SU(2) electrons at fillings 1/2, 4/5 and 4/3 of graphene's N = 2 Landau level, above a metal gate

Electrons with two degenerate flavours on the infinite plane are confined to graphene's N = 2 Landau level, with ν particles per flux quantum. Lengths are in magnetic lengths ℓ, and energies in e²/ℓ. A metal plane at distance 3 gives each charge an opposite image. The pair potential is v(r) = 1/r − 1/√(r² + 36), with transform v̂(k) = 2π(1 − exp(−6k))/k. The level's form factor is F = 1 − (3/4)x + (1/16)x², with x = k². We bound ε, the least interaction energy per particle less the uniform mean field, over all flavour states, in this projected model.

Bounds are rounded outwards: lower ones and their terms down, and upper ones (the trial states' energies) up. Gaps and percentages come from the printed numbers.

The guiding centres Rⱼ have a structure factor s = ⟨|Σⱼ exp(ik·Rⱼ)|²⟩/N ≥ 0, averaged over angles and without the mean density's peak. Write x = k² and [f] = ∫s f exp(−x/2) dx. A particle has on average aₘ = 2ν − 2(−1)ᵐ + [Lₘ] ≥ 0 partners of relative angular momentum m, with Laguerre's Lₘ(x). Swapping a pair's flavours gives −(−1)ᵐ, so the SU(2) generators' structure factor, also nonnegative, has moments [Lₘ]′ = 3 − (3/2)aₘ for even m and −3 + (1/2)aₘ for odd m. Pairs of holes can't be negative in number either, so aₘ ≥ 12 − 12/ν for odd m and 4 − 4/ν for even m. With U = (1 − (3/4)x + (1/16)x²)² v̂/(4π), ε = ε₀ + [U]/2, where ε₀ = −½∫U exp(−x/2) dx = −0.27906, rounded down. Since s ≥ 0, any W ≤ U has [W] ≤ [U], and any Y ≥ 0 has [Y] ≥ 0. A certificate is a W whose moment the constraints bound from below. Interval arithmetic proves each inequality for all x > 0.

ν = 1/2.
W = 0.053335L₀ + 0.0348L₂ + 0.02873L₃ + 0.01387L₄ + 0.00088L₅ = 0.131615 − 0.21567x + 0.21301x²/2 − 0.09301x³/6 + 0.01827x⁴/24 − 0.00088x⁵/120 ≤ U
Y = 0.00001L₀ ≥ 0

x | 0.5 | 1 | 1.6 | 2.4 | 4 | 9.2 | 9.6 | 15
U | 0.2860 | 0.0487 | 0.0006 | 0.0625 | 0.2500 | 0.0613 | 0.0312 | 1.876
W | 0.0485 | 0.0077 | 0.0006 | 0.0379 | 0.1683 | 0.0613 | 0.0295 | 1.512
Y | 0.00001 | 0.00001 | 0.00001 | 0.00001 | 0.00001 | 0.00001 | 0.00001 | 0.00001

So [W] − [Y]′ = 0.14476 − 0.26323ν + 0.05335a₀ + 0.0348a₂ + 0.02873a₃ + 0.01387a₄ + 0.00088a₅, and ε ≥ −0.2791 + 0.0065 = −0.2726.

ν = 4/5. No short certificate was found that gains much.

ν = 4/3. No short certificate was found that gains much.

Upper bounds come from Hartree–Fock states with full flavours and one partly filled. Uniform occupation f of a flavour gives its particles fε₀. One crystal that converged poorly is left out.

State | ν = 1/2 | ν = 4/5 | ν = 4/3
uniform occupation | −0.139 | −0.2232 | −0.2325
stripes | −0.223 (period 5.6) | −0.2505 (period 5.6) | −0.2586 (period 5.5)
triangular Wigner crystal | −0.198 | −0.2575 (of holes) | −0.2569
triangular crystal of 2-particle bubbles | −0.220 | −0.2490 (of holes) | −0.2622
triangular crystal of 3-particle bubbles | −0.221 | −0.2319 (of holes) | −0.2557
triangular crystal of 4-particle bubbles | −0.213 | – | –

Optimized lower bounds follow, first from the pair constraints up to a given m, and last with one group of them left out.

Constraints | ν = 1/2 | ν = 4/5 | ν = 4/3 | Time
s ≥ 0 alone | −0.280 | −0.2791 | −0.2791 | –
m ≤ 1 | −0.280 | −0.2791 | −0.2791 | 0.04 s
m ≤ 3 | −0.278 | −0.2791 | −0.2791 | 0.05 s
m ≤ 5 | −0.273 | −0.2791 | −0.2791 | 0.09 s
m ≤ 7 | −0.272 | −0.2791 | −0.2790 | 0.2 s
m ≤ 11 | −0.272 | −0.2790 | −0.2790 | 0.2 s
m ≤ 15 | −0.272 | −0.2790 | −0.2790 | 0.5 s
m ≤ 19 | −0.272 | −0.2790 | −0.2790 | 0.4 s
m ≤ 19 without aₘ ≥ 0 | −0.280 | −0.2791 | −0.2790 | –
m ≤ 19 without the flavour channel | −0.272 | −0.2790 | −0.2790 | –
m ≤ 19 without hole pairs | – | – | −0.2791 | –

With gaps relative to the best trial energy:
At ν = 1/2, −0.272 ≤ ε ≤ −0.223 (22%); at maximal polarization, the pair constraints of the one partly filled flavour give ε ≥ −0.271.
At ν = 4/5, −0.2790 ≤ ε ≤ −0.2575 (8.3%); at maximal polarization, the pair constraints of the one partly filled flavour give ε ≥ −0.2632.
At ν = 4/3, −0.2790 ≤ ε ≤ −0.2622 (6.4%); at maximal polarization, the pair constraints of the one partly filled flavour give ε ≥ −0.2704.

The first amplitudes at the relaxations' optima are uncertified, and 0 means under 0.0005. They're left out for ν = 4/5 and ν = 4/3.

m | 0 | 1 | 2 | 3 | 4 | 5 | 6 | 7
pseudopotential Vₘ | 0.396 | 0.256 | 0.255 | 0.211 | 0.160 | 0.117 | 0.0939 | 0.0784
ν = 1/2: aₘ with pair constraints | 0 | 1.85 | 0 | 0 | 0 | 1.65 | 4.09 | 0
in the best trial state | 0 | 1.77 | 0 | 1.32 | 0 | 1.85 | 0 | 2.26